As–H stretches of (fluoromethyl)arsine with 3 quanta

In (fluoromethyl)arsine (SMILES FC[AsH2]), with the dihedral F–C–As–(lone pair) near 50°, take 2 As–H bonds that share their As atom, namely those of the AsH₂ group, and no other motion. With Δrᵢ a bond's extension and Morse parameters a = 1.53 Å⁻¹, let xᵢ = aᵢΔrᵢ ∈ ℝ, pᵢ = −i∂/∂xᵢ and yᵢ = 1 − exp(−xᵢ). Masses, angles and B3LYP/def2-SVP force constants, rounded, give in cm⁻¹

H = 39.7(p₁² + p₂²) − 0.04p₁p₂ + 29900y₁² + 29700y₂² − 310y₁y₂.

With eigenvalues E₀ ≤ E₁ ≤ … counted by multiplicity, enclose the cluster E₆ to E₉, in which the bonds share 3 quanta. All claims are about this model, not about experiment.

Bounds, including derived ones and the highest Ritz value, are rounded outwards (lower ones down, upper ones up), and the fraction paid for each cross term is rounded up. Percentages come from the printed numbers.

Uncoupled, the Morse levels are 2179.018(v + ½) − 39.7(v + ½)² for bond 1 and 2171.718(v + ½) − 39.7(v + ½)² for bond 2. In products of those states the cluster's diagonal energies are 8215.4 for |30⟩; 8366.1 for |21⟩; 8358.8 for |12⟩; 8193.6 for |03⟩. Moving one quantum gives elements such as ⟨30|H|21⟩ = −9.6 and ⟨21|H|12⟩ = −11.1; for harmonic bonds 1 and 2 with a single quantum it would be −0.02·27.40 − 155/27.40 = −6.2, where 27.40 is the geometric mean of √(29900/39.7) and √(29700/39.7). The eigenvalues of this block are the usual local-mode estimate, and are not bounds.

To count levels, pay for each cross term out of its two squares (2|ab| ≤ a² + b²). That leaves 0.999 of the pᵢ² terms and 0.994 of the yᵢ² terms, so H is at least a sum of Morse oscillators with levels 2171.385(v + ½) − 39.6603(v + ½)² for bond 1 and 2164.110(v + ½) − 39.6603(v + ½)² for bond 2. It gives E₆ ≥ 8164.3, which is 28.7 too low. But it has just 10 states with at most 3 quanta, and the lowest of the others, |04⟩, proves E₁₀ ≥ 10011.1.

That is 1636 above the highest Ritz value in those 10 products, 8374.67, so Temple's inequality, with that Ritz vector's variance, gives E₉ ≥ 8374.53. For the other levels it would divide by spacings inside the cluster. Lehmann's method needs only the outer gap: if (H − λ)(H − 10011.1) is negative on a j-dimensional space, then E_(10−j) > λ. The table gives the distance between Lehmann's and Ritz's bounds before rounding (but with their floating-point margins), for three levels and for the widest in the cluster, which is also given relative to the cluster's spread of 182.

quanta in the basis | functions | E₀ | E₆ | E₉ | widest | widest/spread | time
≤ 3 | 10 | 1.8×10⁻⁵ | 0.067 | 0.13 | 0.13 | 0.071% | 20 ms
≤ 5 | 21 | 2.0×10⁻⁷ | 0.0067 | 0.0072 | 0.013 | 0.0071% | 20 ms
≤ 7 | 36 | 4.5×10⁻⁸ | 0.00013 | 8.7×10⁻⁵ | 0.00024 | 0.00013% | 30 ms
≤ 9 | 55 | 5.8×10⁻⁸ | 3.9×10⁻⁶ | 2.1×10⁻⁶ | 5.6×10⁻⁶ | 3.1×10⁻⁶% | 40 ms

The best enclosures are 2155.40852 ≤ E₀ ≤ 2155.40853 and the following. The last column is the Ritz state's weight on products with all quanta in one bond, uncertified.

level | enclosure | block's eigenvalue | which is | weight
E₆ | [8192.95734, 8192.95735] | 8192.9919 | too high | 1.00
E₇ | [8214.80247, 8214.80249] | 8214.8371 | too high | 1.00
E₈ | [8351.44278, 8351.44279] | 8351.4804 | too high | 0.004
E₉ | [8374.60070, 8374.60071] | 8374.6385 | too high | 0.003

The same calculation encloses the lower clusters. The lowest 2 levels of a cluster span [13.816, 13.817] with 1 quantum, [14.595, 14.596] with 2 and [21.845, 21.846] with 3. So for these As–H bonds the span provably grows from 1 to 3 quanta.

Gaps and ratios use the printed bounds unless stated. Intermediate decimals and uncertified values are each rounded from full precision.